How small can Nd³⁶⁺ be?

Nd³⁶⁺ (chromium-like neodymium) has 24 electrons and a fixed nucleus, with H = Σᵢ(−½∇ᵢ² − 60/rᵢ) + W (continuum, nonrelativistic, atomic units), where W sums 1/rᵢⱼ over 276 pairs. What do bounds on energies prove about ⟨Σrᵢ⟩, ⟨Σrᵢ²⟩ and ⟨Σ1/rᵢ²⟩ in an exact ground state, of energy E?

Bounds are rounded outwards (lower ones down, upper ones up), as are the two percentages that pin ⟨Σ1/rᵢ²⟩. The gap and percentages come from the printed numbers.

The Hartree–Fock determinant [Ar] 3d⁶ ⁵D gives E ≤ −8394. So for an observable A and any number t, a lower bound L on H + tA gives, in the ground state, t⟨A⟩ ≥ L − E ≥ L + 8394. Smearing the 24 electrons to Gaussians of width s lowers their repulsion, and their difference from a screening charge (charges q shaped like exp(−r²/a²)) has a positive Coulomb energy. Dropping that square gives Onsager's inequality W ≥ Σᵢu(rᵢ) − D, with u(r) = maxₛ[Σq erf(r/√(a² + s²))/r − 1/(√(2π)s)] and D = ΣΣqq′/√(π(a² + a′²)). That leaves independent electrons, whose lowest levels we add up. At t = 0, (q, a) = (2, 0.026), (7, 0.08), (14.8, 0.22) gives D ≤ 1540.87 (the unrounded sum of self-energies near 61.4, 244, 397 and cross terms near 188, 151, 499). At a few radii, with one term for each Gaussian and the smeared electron's self-energy last, adding the terms as rounded:

r | best s | u(r) | screened charge 60 − ru
0.01 | 0.017 | 70 + 96 + 76 − 23 = 219 | 57.8
0.02 | 0.019 | 62 + 94 + 75 − 21 = 210 | 55.8
0.05 | 0.028 | 37.4 + 83.4 + 74.0 − 14.2 = 180.6 | 51.0
0.1 | 0.044 | 19.9 + 61.5 + 69.8 − 9.1 = 142.1 | 45.8
0.2 | 0.077 | 10.0 + 34.6 + 57.4 − 5.2 = 96.8 | 40.6
0.5 | 0.21 | 4.00 + 13.98 + 29.01 − 1.90 = 45.09 | 37.5

Lower bounds on the filled levels of −½∇² − 60/r + u are 1s² −1595.08, 2s² −306.02, 2p⁶ −295.20, 3s² −109.07, 3p⁶ −104.41, 3d⁶ −95.97, so E ≥ −6993.82 − 1540.87 ≥ −8535. That gap, 141 or 1.7% of the upper bound's size, gets divided by t, so t can't be small, while a large t distorts the atom.

The virial theorem puts the kinetic energy at T ≤ 8535. Hardy's inequality gives ⟨Σ1/rᵢ²⟩ ≤ 8T ≤ 68280. Filling oscillator shells, 2 × 1.5 + 6 × 2.5 + 12 × 3.5 + 4 × 4.5 = 78, gives ⟨Σrᵢ²⟩ ≥ 78²/2T ≥ 0.35. Filling hydrogenic ones gives ⟨Σ1/rᵢ⟩ ≤ 2√((2/2 + 8/8 + 14/18)T) ≤ 308, so ⟨Σrᵢ⟩ ≥ 24²/308 ≥ 1.87. Adding tA to the one-electron potential, and refitting the screening, gives, around the best t:

A | t | L | ⟨A⟩
Σ1/rᵢ² | −0.015 | −8830 | ≤ 29067
Σ1/rᵢ² | −0.03 | −9172 | ≤ 25934
Σ1/rᵢ² | −0.07 | −10471 | ≤ 29672
Σ1/rᵢ² | 0.02 | −8197 | ≥ 9850
Σ1/rᵢ² | 0.05 | −7775 | ≥ 12380
Σ1/rᵢ² | 0.1 | −7223 | ≥ 11710
Σrᵢ | 200 | −7750 | ≥ 3.22
Σrᵢ | 500 | −6709 | ≥ 3.37
Σrᵢ | 1000 | −5165 | ≥ 3.22
Σrᵢ² | 500 | −8101 | ≥ 0.58
Σrᵢ² | 1000 | −7761 | ≥ 0.63
Σrᵢ² | 2000 | −7202 | ≥ 0.59

With the term 1000r², (q, a) = (1.7, 0.025), (6.6, 0.075), (15.6, 0.17) gives D ≤ 1808.48 and, per electron, the lower bounds 1s² −1575.57, 2s² −278.43, 2p⁶ −269.74, 3d¹⁰ −45.74, 3p⁴ −42.13, so H + tA ≥ −5952.36 − 1808.48 ≥ −7761. Hence ⟨Σrᵢ²⟩ ≥ (−7761 + 8394)/1000 ≥ 0.63. Compared with t = 0, this filling has 4 more in 3d, with 2 fewer in 3s and 2 fewer in 3p.

With the term 500r, (q, a) = (1.8, 0.025), (6.3, 0.075), (15.7, 0.16) gives D ≤ 1867.79 and, per electron, the lower bounds 1s² −1558.24, 2s² −236.22, 2p⁶ −231.88, 3d¹⁰ 8.67, 3p⁴ 13.15, so H + tA ≥ −4840.90 − 1867.79 ≥ −6709. Hence ⟨Σrᵢ⟩ ≥ (−6709 + 8394)/500 ≥ 3.37.

The term −0.03/r² lowers the effective l of s states to √(¼ − 0.06) − ½ = −0.064. Then (q, a) = (1.9, 0.023), (6.6, 0.074), (15.2, 0.21) gives D ≤ 1581.63 and, per electron, the lower bounds 1s² −1840.65, 2s² −330.52, 2p⁶ −300.90, 3s² −114.67, 3p⁶ −105.69, 3d⁶ −96.40, so H + tA ≥ −7589.62 − 1581.63 ≥ −9172. Hence ⟨Σ1/rᵢ²⟩ ≤ (−9172 + 8394)/(−0.03) ≤ 25934.

For comparison, per electron in the determinant's (not canonical) orbitals:

subshell | ⟨1/r²⟩ | ⟨r⟩ | ⟨r²⟩
1s | 7094 | 0.0253 | 0.000855
2s | 778 | 0.107 | 0.0135
2p | 259 | 0.0912 | 0.0101
3s | 180 | 0.268 | 0.0817
3p | 59.4 | 0.257 | 0.0761
3d | 34.0 | 0.226 | 0.0590
sum over all 24 | 18218 | 4.25 | 1.06

So ⟨Σ1/rᵢ²⟩, of which 1s supplies 78%, is pinned between 67% and 143% of the determinant's value. The bound on ⟨Σrᵢ⟩ reaches 79% (from T alone, 44%), and that on ⟨Σrᵢ²⟩, of which 3p supplies 43%, reaches 59% (from T alone, 33%). Neither gets an upper bound, since for t < 0 the energy is unbounded below.